Certified correlations of the spin-3/2 Heisenberg bond-alternating chain with biquadratic and bicubic exchange

Each cell n ∈ ℤ has spins aₙ and bₙ of length 3/2 (ħ = 1), and

H = Σₙ [aₙ·bₙ + 0.75 bₙ·aₙ₊₁ − 0.1 (aₙ·bₙ)² − 0.075 (bₙ·aₙ₊₁)² + 0.05 (aₙ·bₙ)³].

Bound the mean of O = (bₙ·aₙ₊₁)², averaged over n, in every ground state, and then other correlations.

Bounds are rounded outwards (lower ones down, upper ones up). Widths come from the printed bounds.

The spectrum of O runs from 0.5625 to 14.0625. A matrix-product state of bond dimension χ = 48 has energy at most U = −8.6616 per cell. A ground state of H is a trial state for H + tΣₙO, so if that operator's energy is at least L(t), then t⟨O⟩ ≥ L(t) − U.

For t = 0.25, that operator is the sum of the translates of

K = a₁·b₁ + 0.75 b₁·a₂ − 0.1 (a₁·b₁)² + 0.175 (b₁·a₂)² + 0.05 (a₁·b₁)³.

The lowest sectors of K begin at −5.083 for total spin ½, −7.523 for 3/2 and −3.929 for 5/2. So ⟨O⟩ ≥ (−7.523 + 8.6616)/0.25 ≥ 4.554.

For t = −0.25, take

K = a₁·b₁ + 0.75 b₁·a₂ − 0.1 (a₁·b₁)² − 0.325 (b₁·a₂)² + 0.05 (a₁·b₁)³.

The lowest sectors of K begin at −7.193 for total spin ½, −11.2123 for 3/2 and −5.892 for 5/2. So ⟨O⟩ ≤ (−11.213 + 8.6616)/(−0.25) ≤ 10.206.

Averaged over translations, any state's density matrix on the consecutive sites a₁, b₁, a₂, b₂, a₃, b₃ (written a₁…b₃) has equal marginals on its first and last four spins. Minimizing the energy over all such matrices, at round values of t picked with hindsight from the optimization below, gives:

t | L(t) | ⟨O⟩
−0.5 | −13.251 | ≤ 9.179
−0.2 | −10.2951 | ≤ 8.168
−0.1 | −9.5019 | ≤ 8.403
0.1 | −8.1785 | ≥ 4.831
0.2 | −7.6148 | ≥ 5.234
0.5 | −6.189 | ≥ 4.945

With t optimized for each side, and shown rounded, the interval closes as follows. Each row rests on separate certificates, which are not printed. Widths are fractions of the operator's spectral range.

best cluster tried of each length, by L(0) | L(0) | best t (lower, upper) | ⟨O⟩ | width | time
a₁b₁a₂ | −9.087 | 0.3383, −0.32007 | 4.653 to 10.129 | 41% | 0.4 s
a₁…b₂ | −9.087 | 0.337, −0.32007 | 4.653 to 10.129 | 41% | 0.8 s
a₁…a₃ | −8.802 | 0.2297, −0.172 | 5.239 to 8.148 | 22% | 0.5 s
a₁…b₃ | −8.802 | 0.2347, −0.172 | 5.246 to 8.148 | 21% | 2 s

Without any U, a₁…b₃ allows 0.5625 to 14.0625; with U = −6.321 (χ = 1), 1.979 to 13.082; with U = −7.782 (χ = 2), 3.392 to 10.933; with U = −8.611 (χ = 4), 5.046 to 8.420; with U = −8.644 (χ = 8), 5.174 to 8.247.

The same method bounds other means. The last two columns, from the density matrix that gives L(0) and from the trial state, are uncertified.

operator | spectral range | proved on a₁…b₃ | width | at L(0) | trial state
aₙ·bₙ | 6 | −3.672 to −3.215 | 7.6% | −3.493 | −3.557
bₙ·aₙ₊₁ | 6 | −2.420 to −0.940 | 25% | −1.740 | −1.356
(aₙ·bₙ)² | 13.5 | 11.011 to 13.562 | 19% | 12.490 | 12.867
(bₙ·aₙ₊₁)² | 13.5 | 5.246 to 8.148 | 21% | 6.587 | 6.023
(aₙ·bₙ)³ | 64.125 | −50.303 to −38.402 | 19% | −45.206 | −46.990
aₙ·aₙ₊₁ | 6 | 0.867 to 1.964 | 18% | 1.507 | 1.210
aₙ·bₙ₊₁ | 6 | −2.105 to −0.860 | 21% | −1.530 | −1.237
bₙ·aₙ₊₂ | 6 | −2.105 to −0.421 | 28% | −1.530 | −0.613
aₙ·aₙ₊₂ | 6 | 0.336 to 1.964 | 27% | 1.507 | 0.619

These averages over n have consequences. The spins aₙ and bₙ are entangled for at least some n, as −3.215 < −2.25, the limit for separable states.